Lehmann's bounds on four ¹A′ levels of BeH₂⁴⁺ (triangle with sides R and 3R/2 at 90°, R = 1.25 bohr)

Two electrons move in the continuum around fixed nuclei: H(1) is a distance R from Be and H(2) is 3R/2 from it, at an angle of 90°, where R = 1.25. In atomic units Ĥ = h₁ + h₂ + 1/r₁₂, with h = −∇²/2 − 1/r_H(1) − 4/r_Be − 1/r_H(2). Energies omit the nuclear repulsion, 4/1.25 + 4/1.875 + 1/2.253 ≈ 5.777. The point group is Cs, with H(1) at (1.09, 0, 0), Be at (−0.11, −0.36, 0) and H(2) at (−0.65, 1.44, 0). In the sector ¹A′ (totally symmetric), the levels are E₀ ≤ E₁ ≤ …, with each multiplet counted once. Enclose the lowest few together.

Energy bounds are rounded outwards (lower ones and ρ down, upper ones up), and certified gaps are rounded up. Heights above E₀ and their percentages come from the printed bounds.

The states of h below −1.39 are counted by the eigenvalues above 1 of its Birman–Schwinger kernel. Expanding that in 1518 Sturmians, with a bound on the rest, shows that eigenvalue number 15 is at most 0.942, so there are only 14: 10×a′ + 4×a″. Gaussian orbitals |i⟩ approximate those, and 11×a′ + 4×a″ more allow for correlation. Bounds on their residuals prove h ≥ Σ eᵢ|i⟩⟨i| − 1.39(1 − P), where P projects on all 29. These are the main ones used below, with their radius about the centre of charge, their mean inverse distance from each kind of centre (which shows where they sit) and their e:

orbital | √⟨r²⟩ | ⟨1/r_H(1)⟩ | ⟨1/r_Be⟩ | ⟨1/r_H(2)⟩ | e
1a′ | 0.567 | 0.81 | 4.00 | 0.53 | −9.340
2a′ | 1.20 | 1.40 | 1.07 | 0.56 | −3.761
3a′ | 1.30 | 0.70 | 0.97 | 0.87 | −3.407
4a′ | 1.6 | 0.55 | 1.07 | 0.43 | −2.942
5a′ | 1.9 | 0.57 | 0.70 | 1.04 | −2.232
6a′ | 2.1 | 0.65 | 0.63 | 0.52 | −1.935
7a′ | 2.0 | 0.70 | 0.62 | 0.52 | −1.900

Without repulsion a configuration has its bare energy, the sum of its e. A state with an electron outside P is only known to lie above −9.340 − 1.39 = −10.730, a ceiling on every bound from these orbitals. Bazley's projection restores part of the repulsion: by Cauchy–Schwarz, 1/r₁₂ is at least the operator that is (Q r₁₂ Q)⁻¹ on a set Q of configurations and 0 elsewhere, so that replacement lowers every level.

Alone in Q, a configuration is lifted by 1/⟨r₁₂⟩, which is less than its true ⟨1/r₁₂⟩, while the others stay at their bare energies. The lowest few are:

sector | configuration | bare | ⟨r₁₂⟩ | bare + 1/⟨r₁₂⟩ | ⟨1/r₁₂⟩
¹A′ | (1a′)² | −9.340 − 9.340 = −18.680 | 0.5477 | −16.85 | 2.50
¹A′ | 1a′ 2a′ | −9.340 − 3.761 = −13.101 | 1.258 | −12.31 | 1.07
¹A′ | 1a′ 3a′ | −9.340 − 3.407 = −12.747 | 1.307 | −11.98 | 1.01
¹A′ | 1a′ 4a′ | −9.340 − 2.942 = −12.282 | 1.336 | −11.53 | 1.04
¹A′ | 1a′ 5a′ | −9.340 − 2.232 = −11.572 | 1.897 | −11.04 | 0.709
¹A′ | 1a′ 6a′ | −9.340 − 1.935 = −11.275 | 2.123 | −10.80 | 0.633
¹A′ | 1a′ 7a′ | −9.340 − 1.900 = −11.240 | 1.978 | −10.73 | 0.615

That projection supplies a ρ ≤ Eₙ. Take the lowest n Ritz functions ψ of K correlated Gaussians, with upper bounds λ and residuals r = (Ĥ − λ)ψ. If their matrix of (Ĥ − x)(Ĥ − ρ) has k negative eigenvalues, then at least k levels lie between x and ρ, so Eₙ₋ₖ > x. That is Lehmann's bound. Even with half its kinetic energy, h is certified to stay above −18.5. So with T the electrons' kinetic energy and any s > 0, Ĥ + c ≥ (T + s)/2 for c = 37 + s/2. Dividing the product by Ĥ + c gives a weighted bound, in which (ρ + c)μ takes the place of ‖r‖² when x is near λ, for a certified μ ≥ 2⟨r|(T + s)⁻¹|r⟩. For comparison, "one by one" estimates the gap from applying that to single functions from the top down, each taking as its ρ the better of the result for the level above and Bazley's bound on it.

¹A′ has 21·22/2 (a′⊗a′) + 8·9/2 (a″⊗a″) = 267 configurations. With Q made from the lowest orbitals:

orbitals | size of Q | E₀ ≥ | E₁ ≥ | E₂ ≥ | E₃ ≥ | E₄ ≥
1 | 1 | −16.855 | −13.101 | −12.747 | −12.282 | −11.572
2 | 3 | −16.826 | −12.747 | −12.285 | −12.282 | −11.572
3 | 6 | −16.823 | −12.285 | −12.282 | −11.975 | −11.572
4 | 7 | −16.820 | −12.283 | −12.282 | −11.975 | −11.572
6 | 16 | −16.787 | −12.280 | −11.958 | −11.499 | −11.275
9 | 31 | −16.780 | −12.257 | −11.956 | −11.496 | −11.073
14 | 65 | −16.767 | −12.245 | −11.937 | −11.468 | −10.989
21 | 151 | −16.716 | −12.208 | −11.908 | −11.432 | −10.946
29 | 267 | −16.493 | −12.154 | −11.880 | −11.377 | −10.915

Take n = 4, ρ = −10.915, s = 10 and c = 42. In brackets is each Ritz value's gap to its weighted lower bound, with both rounded outwards:

K | λ₀ | λ₁ | λ₂ | λ₃ | seconds
8 | −16.030 (21.493) | −11.720 (14.678) | −11.506 (13.666) | −11.011 (8.334) | 0.5
16 | −16.298 (5.164) | −11.988 (5.222) | −11.727 (5.081) | −11.223 (5.301) | 1.0
32 | −16.325 (0.147) | −12.092 (3.067) | −11.825 (2.080) | −11.319 (2.063) | 2.3
64 | −16.334 (0.032) | −12.118 (0.250) | −11.856 (0.361) | −11.347 (0.630) | 5.6
128 | −16.3359 (0.0049) | −12.122 (0.047) | −11.861 (0.068) | −11.351 (0.112) | 15
256 | −16.33619 (0.00069) | −12.1234 (0.0065) | −11.8626 (0.0096) | −11.352 (0.020) | 53

At K = 256, the certified gaps compare with the estimates from the matrix's diagonal alone:

level | ‖r‖²/(ρ − λ) | unweighted gap | μ(ρ + c)/(ρ − λ) | weighted gap | one by one
E₀ | 5.69/5.42119 ≈ 1.0 | 3.7 | 0.000120·31.085/5.42119 ≈ 0.00069 | 0.00069 | 0.00086
E₁ | 4.00/1.2084 ≈ 3.3 | 5.2 | 0.000250·31.085/1.2084 ≈ 0.0064 | 0.0065 | 0.031
E₂ | 3.71/0.9476 ≈ 3.9 | 4.0 | 0.000291·31.085/0.9476 ≈ 0.0095 | 0.0096 | 0.018
E₃ | 3.71/0.437 ≈ 8.5 | 4.1 | 0.000268·31.085/0.437 ≈ 0.019 | 0.020 | 0.019

Unweighted, λ − ‖r‖²/(ρ − λ) is lower for the top function (about −19.85) than for the first (−17.34), and counting down from ρ gives the lowest bound to E₀.

level | leading configurations (uncertified) | best enclosure | height above E₀
E₀ | (1a′)² 98% | [−16.33688, −16.33619] | —
E₁ | 1a′ 2a′ 93% | [−12.1299, −12.1234] | [4.20629, 4.21348] (±0.085%)
E₂ | 1a′ 3a′ 91% | [−11.8722, −11.8626] | [4.46399, 4.47428] (±0.12%)
E₃ | 1a′ 4a′ 91%, 1a′ 10a′ 5% | [−11.372, −11.352] | [4.96419, 4.98488] (±0.21%)